Supersymmetric fermions on the complete bipartite graph of 3 + 3 sites

Spinless fermions may not occupy both ends of a bond, and the bonds are 1–4, 1–5, 1–6, 2–4, 2–5, 2–6, 3–4, 3–5, 3–6. Pᵢ projects on the states with all neighbours of i empty, and H = Σᵢ λᵢ²Pᵢ + Σ λᵢλⱼ(Pᵢc†ᵢcⱼPⱼ + h.c.), the second sum over bonds. Find the lowest eigenvalue E₀, and the particle numbers N at which it occurs, for
  (a) λ = (1, 1, 1, 1, 1, 1)
  (b) λ = (1, 2, 2, 1, 2, 2)
  (c) λ = (2, 2, 2, 2, 1, 1)

(a) Q = Σ λᵢcᵢPᵢ has Q² = 0 and QQ† + Q†Q = H. So H ≥ 0, and Q pairs every state of positive energy with one of the other parity. Counting configurations by N gives Witten's index 1 − 6 + 6 − 2 = −1, so E₀ = 0. With kets listing the occupied sites, created in ascending order, Q|i⟩ = λᵢ|∅⟩ and
  Q|12⟩ = −|1⟩ + |2⟩; Q|13⟩ = −|1⟩ + |3⟩; Q|23⟩ = −|2⟩ + |3⟩; Q|45⟩ = −|4⟩ + |5⟩; Q|46⟩ = −|4⟩ + |6⟩; Q|56⟩ = −|5⟩ + |6⟩
  Q|123⟩ = |12⟩ − |13⟩ + |23⟩; Q|456⟩ = |45⟩ − |46⟩ + |56⟩
On N = 1 to 3, Q has the ranks 1, 4, 2, whatever the λ, as rescaling each ket by the product of its λᵢ shows. A sector has as many zero-energy states as configurations, minus the ranks of Q into it and out of it. At N = 1 the number of zero-energy states is 6 − 1 − 4 = 1, namely −|1⟩ − |2⟩ − |3⟩ + |4⟩ + |5⟩ + |6⟩. On that state Q gives the coefficients −1 − 1 − 1 + 1 + 1 + 1 on |∅⟩, and Q† gives 1 − 1 on |12⟩, 1 − 1 on |13⟩, 1 − 1 on |23⟩, −1 + 1 on |45⟩, −1 + 1 on |46⟩, −1 + 1 on |56⟩. All these sums vanish. So E₀ = 0, and it occurs only at N = 1.

(b) Now
  Q|12⟩ = −2|1⟩ + |2⟩; Q|13⟩ = −2|1⟩ + |3⟩; Q|23⟩ = −2|2⟩ + 2|3⟩; Q|45⟩ = −2|4⟩ + |5⟩; Q|46⟩ = −2|4⟩ + |6⟩; Q|56⟩ = −2|5⟩ + 2|6⟩
  Q|123⟩ = 2|12⟩ − 2|13⟩ + |23⟩; Q|456⟩ = 2|45⟩ − 2|46⟩ + |56⟩
On N = 1 to 3, Q has the ranks 1, 4, 2. At N = 1 the number of zero-energy states is 6 − 1 − 4 = 1, namely −|1⟩ − 2|2⟩ − 2|3⟩ + |4⟩ + 2|5⟩ + 2|6⟩. On that state Q gives the coefficients −1 − 4 − 4 + 1 + 4 + 4 on |∅⟩, and Q† gives 2 − 2 on |12⟩, 2 − 2 on |13⟩, 4 − 4 on |23⟩, −2 + 2 on |45⟩, −2 + 2 on |46⟩, −4 + 4 on |56⟩. All these sums vanish. So E₀ = 0, and it occurs only at N = 1.

(c) Now
  Q|12⟩ = −2|1⟩ + 2|2⟩; Q|13⟩ = −2|1⟩ + 2|3⟩; Q|23⟩ = −2|2⟩ + 2|3⟩; Q|45⟩ = −|4⟩ + 2|5⟩; Q|46⟩ = −|4⟩ + 2|6⟩; Q|56⟩ = −|5⟩ + |6⟩
  Q|123⟩ = 2|12⟩ − 2|13⟩ + 2|23⟩; Q|456⟩ = |45⟩ − |46⟩ + 2|56⟩
On N = 1 to 3, Q has the ranks 1, 4, 2. At N = 1 the number of zero-energy states is 6 − 1 − 4 = 1, namely −|1⟩ − |2⟩ − |3⟩ + 2|4⟩ + |5⟩ + |6⟩. On that state Q gives the coefficients −2 − 2 − 2 + 4 + 1 + 1 on |∅⟩, and Q† gives 2 − 2 on |12⟩, 2 − 2 on |13⟩, 2 − 2 on |23⟩, −2 + 2 on |45⟩, −2 + 2 on |46⟩, −1 + 1 on |56⟩. All these sums vanish. So E₀ = 0, and it occurs only at N = 1.